Power iteration with two-sided bounds for Rydberg atoms with blockade on a triangle with a tail

The bonds ⟨ij⟩ are 1–2, 1–3, 2–3, 3–4. Each atom is 0 or 1 (excited, at energy δ), and bonded atoms are never both excited. Each allowed flip has amplitude −g. Enclose the lowest eigenvalue E₀ for
  (a) g = 1; δ = 1
  (b) g = 1 on site 3 and 2 elsewhere; δ = 2 on site 4 and −6 elsewhere
  (c) g = 1; δ = 0
  (d) g = 2 on sites 1, 2 and 3 elsewhere; δ = −6 on sites 1, 2 and 4 elsewhere

Bounds are rounded outwards (lower ones down, upper ones up). Percentages come from the rounded numbers as printed.

(a) No off-diagonal element is positive, so by Perron–Frobenius some ground state is nonnegative and has every symmetry. Up to the site permutation (1 2), the amplitudes (with their weights) are ψ₁ on 0000 (1), ψ₂ on 1000 (2), ψ₃ on 0010 (1), ψ₄ on 0001 (1), ψ₅ on 1001 (2). The weight w counts the configurations that share an amplitude. H is symmetric for the squared norm Σ wψ², and ⟨H⟩ = Σ wψ(Hψ)/Σ wψ². On the amplitudes, H acts as
  (Hψ)₁ = −2ψ₂ − ψ₃ − ψ₄
  (Hψ)₂ = −ψ₁ + ψ₂ − ψ₅
  (Hψ)₃ = −ψ₁ + ψ₃
  (Hψ)₄ = −ψ₁ + ψ₄ − 2ψ₅
  (Hψ)₅ = −ψ₂ − ψ₄ + 2ψ₅

For any positive ψ, E₀ lies between the least and the greatest ratio Hψ/ψ (Collatz–Wielandt), taken entry by entry. A well-chosen constant minus H amplifies the ground state. Apply 2 − H repeatedly, removing common factors. Each row gives valid bounds, rounded outwards, with the first entry that sets each, and the best are kept:
ψ | Hψ | least ratio | greatest ratio
(1, 1, 1, 1, 1) | (−4, −1, 0, −2, 0) | −4.0000 (ψ₁) | 0.0000 (ψ₃)
(6, 3, 2, 4, 2) | (−12, −5, −4, −6, −3) | −2.0000 (ψ₁) | −1.5000 (ψ₄)
(24, 11, 8, 14, 7) | (−44, −20, −16, −24, −11) | −2.0000 (ψ₃) | −1.5714 (ψ₅)
(92, 42, 32, 52, 25) | (−168, −75, −60, −90, −44) | −1.8750 (ψ₃) | −1.7307 (ψ₄)
(352, 159, 124, 194, 94) | (−636, −287, −228, −346, −165) | −1.8388 (ψ₃) | −1.7553 (ψ₅)
The last ψ has ⟨H⟩ = −441554/245150 ≤ −1.8011.

Hence −1.8388 ≤ E₀ ≤ −1.8011, a gap of 2.1% of the trial energy's depth below the best unsymmetrized configuration (at 0). Numerically (uncertified) E₀ ≈ −1.8013, so the lower bound has over 99% of the slack.

(b) Now
  (Hψ)₁ = −4ψ₂ − ψ₃ − 2ψ₄
  (Hψ)₂ = −2ψ₁ − 6ψ₂ − 2ψ₅
  (Hψ)₃ = −ψ₁ − 6ψ₃
  (Hψ)₄ = −2ψ₁ + 2ψ₄ − 4ψ₅
  (Hψ)₅ = −2ψ₂ − 2ψ₄ − 4ψ₅

Apply 1 − H repeatedly:
ψ | Hψ | least ratio | greatest ratio
(1, 1, 1, 1, 1) | (−7, −10, −7, −4, −8) | −10.0000 (ψ₂) | −4.0000 (ψ₄)
(8, 11, 8, 5, 9) | (−62, −100, −56, −42, −68) | −9.0910 (ψ₂) | −7.0000 (ψ₃)
(70, 111, 64, 47, 77) | (−602, −960, −454, −354, −624) | −8.6487 (ψ₂) | −7.0937 (ψ₃)
The last ψ has ⟨H⟩ = (−42140 − 213120 − 29056 − 16638 − 96096)/(4900 + 24642 + 4096 + 2209 + 11858) ≤ −8.3230.

Hence −8.6487 ≤ E₀ ≤ −8.3230, a gap of 14% of the trial energy's depth below the best unsymmetrized configuration (at −6). Numerically E₀ ≈ −8.4020, so the lower bound has 76% of the slack.

(c) Now
  (Hψ)₁ = −2ψ₂ − ψ₃ − ψ₄
  (Hψ)₂ = −ψ₁ − ψ₅
  (Hψ)₃ = −ψ₁
  (Hψ)₄ = −ψ₁ − 2ψ₅
  (Hψ)₅ = −ψ₂ − ψ₄

Apply 2 − H repeatedly:
ψ | Hψ | least ratio | greatest ratio
(1, 1, 1, 1, 1) | (−4, −2, −1, −3, −2) | −4.0000 (ψ₁) | −1.0000 (ψ₃)
(6, 4, 3, 5, 4) | (−16, −10, −6, −14, −9) | −2.8000 (ψ₄) | −2.0000 (ψ₃)
(28, 18, 12, 24, 17) | (−72, −45, −28, −62, −42) | −2.5834 (ψ₄) | −2.3333 (ψ₃)
(128, 81, 52, 110, 76) | (−324, −204, −128, −280, −191) | −2.5455 (ψ₄) | −2.4615 (ψ₃)
(580, 366, 232, 500, 343) | (−1464, −923, −580, −1266, −866) | −2.5320 (ψ₄) | −2.5000 (ψ₃)
The last ψ has ⟨H⟩ = −2886392/1143434 ≤ −2.5243.

Hence −2.532 ≤ E₀ ≤ −2.5243, a gap of 0.31% of the trial energy's depth below the best unsymmetrized configuration (at 0). Numerically E₀ ≈ −2.52434, so the lower bound has over 99% of the slack.

(d) Now
  (Hψ)₁ = −4ψ₂ − 3ψ₃ − 3ψ₄
  (Hψ)₂ = −2ψ₁ − 6ψ₂ − 3ψ₅
  (Hψ)₃ = −3ψ₁ + 4ψ₃
  (Hψ)₄ = −3ψ₁ + 4ψ₄ − 4ψ₅
  (Hψ)₅ = −3ψ₂ − 2ψ₄ − 2ψ₅

Apply 4 − H repeatedly:
ψ | Hψ | least ratio | greatest ratio
(1, 1, 1, 1, 1) | (−10, −11, 1, −3, −7) | −11.0000 (ψ₂) | 1.0000 (ψ₃)
(14, 15, 3, 7, 11) | (−90, −151, −30, −58, −81) | −10.0667 (ψ₂) | −6.4285 (ψ₁)
(146, 211, 42, 86, 125) | (−1228, −1933, −270, −594, −1055) | −9.1612 (ψ₂) | −6.4285 (ψ₃)
The last ψ has ⟨H⟩ = −1321188/150768 ≤ −8.7630.

Hence −9.1612 ≤ E₀ ≤ −8.7630, a gap of 14% of the trial energy's depth below the best unsymmetrized configuration (at −6). Numerically E₀ ≈ −8.8085, so the lower bound has 89% of the slack.